Three proposed lower bounds for three attracting masses, 1, 3 and 5

In the 3D continuum (ħ = 1), three particles with masses 1, 3 and 5 have
H = p₁²/2 + p₂²/6 + p₃²/10 − 2/r₁₂ − 3/r₁₃ − 5/r₂₃.
E is the bottom of the spectrum at zero total momentum.
Test these claims.
(a) E is concave in the inverse masses and couplings, so they may be replaced by their means, 23/45 and 10/3. Hall and Post's bound then gives E ≥ −(9/8)·(10/3)²/(23/45).
(b) The local energy of exp(−3r₁₂/2 − 5r₁₃/2 − 75r₂₃/8) is −459/16 − (15/4)·cos θ₁ − (75/16)·cos θ₂ − (75/16)·cos θ₃, with θᵢ the angle at i. A triangle's cosines sum to at most 3/2, at 60°, so E ≥ −459/16 − (15/4 + 75/16 + 75/16)/2.
(c) With reduced masses 3/4, 5/6 and 15/8, no pair can lie below its own ground state, so E ≥ −3/2 − 15/4 − 375/16.

Final and intermediate bounds are rounded outwards (lower ones down, upper ones up) unless marked otherwise, with their coefficients rounded in the safe direction. The gap comes from the printed bounds.

1. A trial state. Any state's mean energy bounds E from above. Put r₁₂ = x + y, r₁₃ = x + z, r₂₃ = y + z, with volume r₁₂r₁₃r₂₃ dx dy dz. For the weight exp(−αx − βy − γz), let Π = αβγ. In units of 1/Π³, the overlap (the integral of 1) is 2(α + β + γ)(αβ + αγ + βγ) − 4Π, and the integral of 1/r₁₂ is 2α²β² + (α + β + γ)Π. By parts, ψ = e^(−F) has ⟨p²⟩ = ⟨∇²F⟩/2. Take ψ = exp(−r₁₂/2 − r₁₃ − 7r₂₃/2).
ψ² has (α, β, γ) = (3, 8, 9), Π = 216 and overlap 2·20·123 − 4·216 = 4056. 1/r₁₂ gives 2·24² + 4320 = 5472, 1/r₁₃ gives 2·27² + 4320 = 5778 and 1/r₂₃ gives 2·72² + 4320 = 14688.
Then p₁² gives (1/2)·5472 + 5778 = 8514, p₂² gives (1/2)·5472 + (7/2)·14688 = 54144 and p₃² gives 5778 + (7/2)·14688 = 57186. The kinetic energy is (1/2)·8514 + (1/6)·54144 + 0.1·57186 = 18999.6 and the net attraction is 2·5472 + 3·5778 + 5·14688 = 101718.
Multiplying the exponents by λ gives ⟨H⟩ ≤ 4.6844λ² − 25.078λ. At λ ≈ 2.677, E ≤ −25.078²/(4·4.6844) ≤ −33.56.

2. A bound that holds. Each of these momenta is conjugate to its pair's separation, and is squared using p₁ + p₂ + p₃ = 0:
k₁₂ = 0.9p₁ − p₂/10, k₁₂² = 0.9p₁² + p₂²/10 − 0.09p₃²
k₁₃ = 0.9p₁ − p₃/10, k₁₃² = 0.9p₁² − 0.09p₂² + p₃²/10
k₂₃ = 2p₂/3 − p₃/3, k₂₃² = −2p₁²/9 + 2p₂²/3 + p₃²/3
The kinetic energy is at least 0.256k₁₂² + 0.363k₁₃² + 0.26k₂₃², term by term:
p₁²: 0.9·0.256 + 0.9·0.363 − (2/9)·0.26 ≤ 1/2
p₂²: 0.1·0.256 − 0.09·0.363 + (2/3)·0.26 ≤ 1/6
p₃²: −0.09·0.256 + 0.1·0.363 + (1/3)·0.26 ≤ 0.1
As ak² − g/r ≥ −g²/(4a), E ≥ −(4/0.256 + 9/0.363 + 25/0.26)/4 ≥ −34.15.

3. The claims.
(a) comes to −24.46 (rounded down), and is false: the trial state lies at least 9.1 below it. Concavity runs the other way: the symmetric system is the mean of the six relabellings of this one, so its energy is at least E.
(b) comes to −35.25. That's true, as E ≥ −34.15, but the argument fails. With unequal weights the equilateral triangle isn't the worst: the cosine terms reach ((75/16)·(75/16)/(15/4) + (75/16)·(15/4)/(75/16) + (75/16)·(15/4)/(75/16))/2 ≈ 6.680, not 6.563.
(c) comes to −28.69 (rounded down), and is false: the trial state lies at least 4.87 below it. At zero total momentum the pairs' kinetic energies add up to the total only with the weights (mᵢ + mⱼ)/9, which are 4/9, 2/3 and 8/9.

Result: −34.15 ≤ E ≤ −33.56. The gap is 1.8% of the trial state's total binding, 33.56.